An electron in a disc with a magnetic field: local-energy bounds

In effective atomic units, H = ½(−i∇ + A)² acts in the 2D continuum region r < 3, with ψ = 0 at r = 3. The vector potential A_φ = ½r describes a uniform field B = 1. States go as e^(imφ). Bound E, the lowest level with m = 0, from both sides. Levels are counted within that sector.

Bounds, including intermediate ones, are rounded outwards (lower ones down, upper ones up). Gaps and shortfalls come from the printed numbers.

Here ½(m/r + A_φ)² = 0.125r². Since 0.125r² ≥ 0, and the lowest level without it is at least 0.3212, E ≥ 0.3212.

Put r = 3x and write the radial function as f(x). On 0 < x < 1,
  Hf = [−4x f″ − 4f′ + 81x³ f]/(72x).
The boundary condition is f(1) = 0. If f > 0 inside, E lies between the extremes of the local energy e = Hf/f (Barta). For e to stay finite, f needs f′(0) = 0 and f″(1) = −f′(1).

For f = a₀ + a₁x + a₂x² + a₃x³ that means a₁ = 0, a₀ + a₁ + a₂ + a₃ = 0 and a₁ + 4a₂ + 9a₃ = 0, so f = 5 − 9x² + 4x³ = (1 − x)(5 + 5x − 4x²). Then e = (16 + 45x² + 45x³ − 36x⁴)/(40 + 40x − 32x²), which is least near x = 0.12 and greatest at x = 1, so 0.37 ≤ E ≤ 35/24.

Degree 4 allows:
  f = (1 − x)(3 + 3x − 8x² + 4x³) = 3 − 11x² + 12x³ − 4x⁴,
  f′ = −22x + 36x² − 16x³,
  f″ = −22 + 72x − 48x²,
  72x·Hf = 176x − 432x² + 499x³ − 891x⁵ + 972x⁶ − 324x⁷,
  e = (176 − 256x + 243x² + 243x³ − 648x⁴ + 324x⁵)/(216 + 216x − 576x² + 288x³).
Expand both polynomials in x^j(1 − x)^(5 − j):
j | numerator | denominator | ratio
0 | 176 | 216 | 0.815
1 | 624 | 1296 | 0.481
2 | 979 | 2448 | 0.400
3 | 1196 | 2016 | 0.593
4 | 423 | 792 | 0.534
5 | 82 | 144 | 0.569
The denominators are positive, so f has no other zero and e is a weighted mean of the ratios. Rows 2 and 0, rounded outwards, prove 0.399 ≤ E ≤ 0.815. Subdivision sharpens that to 0.500 ≤ E ≤ 0.815, with e least near x = 0.44.

Degree 6 does better:
  f = (1 − x)(8 + 8x − 10x² − 14x³ + 19x⁴ − 5x⁵) = 8 − 18x² − 4x³ + 33x⁴ − 24x⁵ + 5x⁶,
  f′ = −36x − 12x² + 132x³ − 120x⁴ + 30x⁵,
  f″ = −36 − 24x + 396x² − 480x³ + 150x⁴,
  72x·Hf = 288x + 144x² − 1464x³ + 2400x⁴ − 2178x⁵ − 324x⁶ + 2673x⁷ − 1944x⁸ + 405x⁹,
  e = (96 + 144x − 344x² + 456x³ − 270x⁴ − 378x⁵ + 513x⁶ − 135x⁷)/(192 + 192x − 240x² − 336x³ + 456x⁴ − 120x⁵).
Expand both polynomials in x^j(1 − x)^(7 − j):
j | numerator | denominator | ratio
0 | 96 | 192 | 0.500
1 | 816 | 1536 | 0.531
2 | 2536 | 4944 | 0.513
3 | 4256 | 8064 | 0.528
4 | 4354 | 7272 | 0.599
5 | 2284 | 3744 | 0.610
6 | 587 | 1080 | 0.544
7 | 82 | 144 | 0.569
Rows 0 and 5, rounded outwards, prove 0.500 ≤ E ≤ 0.611. Subdivision sharpens that to 0.500 ≤ E ≤ 0.578, with e least at x = 0.

The next level in the sector is Δ ≈ 1.51 higher. Polynomials fitted to flatten e about a numerical solution's energy, checked exactly, give:
degree | lower | upper | gap/Δ | seconds
5 | 0.49 | 0.61 | 0.079 | 0.007
7 | 0.536 | 0.547 | 0.0073 | 0.01
9 | 0.54084 | 0.54114 | 2.0e-4 | 0.02
11 | 0.540979 | 0.540994 | 9.9e-6 | 0.02
14 | 0.540986475 | 0.540986550 | 5.0e-8 | 0.03

At E ≈ 0.5410 the eigenfunction's series begins 1 − 2.43x² + 2.75x⁴, and f/8 begins 1 − 2.25x² − 0.5x³ + 4.13x⁴ − 3x⁵. The printed f of degree 6 has ⟨r⟩ ≈ 1.141, against 1.126 for the eigenfunction (both uncertified). Its bounds are 0.052 Δ apart, while its mean energy is only 1.7e-4 Δ above E (from unrounded values). The comparison bound falls short of the best upper bound by 0.15 Δ (potential's minimum).

The sector's lowest level of H + gr² is concave in g, with slope ⟨r²⟩. Local-energy bounds put it above 0.5425600 at g = 0.001, above 0.5394104 at g = −0.001 and below 0.5409866 at g = 0. The two chords give 1.5734 ≤ ⟨r²⟩ ≤ 1.5762.